Three-photon Rabi model with a Kerr term: can a converged truncation be trusted?

A doublet (σz = ±1, σ₊ = σ₋† = |↑⟩⟨↓|) couples to an untruncated oscillator a. In units of a's quantum,
H = a†a + σz + 0.002a†²a² + 0.04(a³ + a†³)(σ₊ + σ₋).
Among the states that H connects to |0,↓⟩ (no quanta), the lowest level seems to settle when a few are kept. Is that plateau the sector's ground energy?

Bounds are rounded outwards (lower ones down, upper ones up). Gaps and percentages come from the printed numbers, and the percentage for the plateau is rounded up.

a³σ₊ annihilates |0,↓⟩, and a†³σ₊ and a†³σ₋ alternately generate |0,↓⟩, |3,↑⟩, |6,↓⟩, |9,↑⟩, |12,↓⟩, …. In this chain d(n) = ⟨n|H|n⟩ and β(n) = ⟨n−1|H|n⟩², counting sites from 0.
|6j,↓⟩: d(2j) = 6j − 1 + 0.002(6j)(6j−1) = 0.072j² + 5.988j − 1, β(2j) = 0.0016(6j)(6j−1)(6j−2).
|6j+3,↑⟩: d(2j+1) = (6j+3) + 1 + 0.002(6j+3)(6j+2) = 0.072j² + 6.06j + 4.012, β(2j+1) = 0.0016(6j+3)(6j+2)(6j+1).
Thus d = −1, 4.012, 5.06, 10.144, 11.264, 16.42, 17.612, 22.84, … and β = 0, 0.0096, 0.192, 0.8064, 2.112, 4.368, 7.8336, 12.768, ….

Cut after sites 1, 2, 3, 4, 6 and 8, the chain gives the upper bounds −1.00191467, −1.00192683, −1.00192698, −1.00192698, −1.00192698 and −1.00192698.

Further along, a flat wave of alternating sign has about this energy:
n | (d(n) + d(n+1))/2 | β(n+1) | β(n+2) | mean d minus both √β
2 | 7.602 | 0.8064 | 2.112 | 5.25
4 | 13.842 | 4.368 | 7.8336 | 8.95
10 | 33.426 | 52.3776 | 68.544 | 17.9
20 | 68.946 | 381.2256 | 439.296 | 28.5
40 | 150.786 | 2905.1616 | 3124.8 | 41.0
100 | 482.706 | 44069.2896 | 45395.712 | 59.7
200 | 1323.906 | 349066.5696 | 354311.232 | 138
400 | 4086.306 | 2778645.1296 | 2799502.272 | 746

For any weight q > 0, a link can lower the energy by at most qψ(n)² + (β/q)ψ(n−1)², by a completed square. So H ≥ diag R, with R(n) = d(n) − q(n) − β(n+1)/q(n+1) and q(0) = 0. The weights q(2j) = 0.002(6j)(6j−1) and q(2j+1) = 0.002(6j+3)(6j+2) give
R(2j) = 0.072j² + 5.988j − 1 − 0.002(6j)(6j−1) − 0.8(6j+1) = 1.2j − 1.8,
R(2j+1) = 0.072j² + 6.06j + 4.012 − 0.002(6j+3)(6j+2) − 0.8(6j+4) = 1.2j + 0.8.
So the lowest energy is E ≥ R(0) = −1.8.

Now keep up to 5 sites exact. Beyond site 4, R(n) ≥ R(6) = 1.8 ≥ x = −1.00194, so there the pivots of H − x, eliminated inwards by p(n) = d(n) − x − β(n+1)/p(n+1), are at least q(n). From q(5) = 0.42, rounding down:
p(4): 12.26594 − 4.368/0.42 → 1.86594
p(3): 11.14594 − 2.112/1.86594 → 10.01407
p(2): 6.06194 − 0.8064/10.01407 → 5.98141
p(1): 5.01394 − 0.192/5.98141 → 4.98184
p(0): 0.00194 − 0.0096/4.98184 → 0.00001
All are positive, so E ≥ −1.00194. Each row below is a separate certificate, whose pivots keep more digits than the worked ones. With S = d(0) − E ≈ 0.00193:
last site kept | lower (pivots) | upper (chain cut there) | gap/S | time
1 | −1.0053 | −1.0019 | 1.8 | 8 ms
2 | −1.00209 | −1.00192 | 0.088 | 4 ms
3 | −1.00192738 | −1.00192698 | 2.1e-4 | 5 ms
4 | −1.001927004 | −1.001926989 | 7.8e-6 | 5 ms

So the plateau is the lowest level, to within 0.002% of S. The last trial state peaks on site 0, |0,↓⟩, with ⟨a†a⟩ ≈ 0.00117 and ⟨σz⟩ ≈ −0.999 (uncertified). The first bound is short by 41351% of S.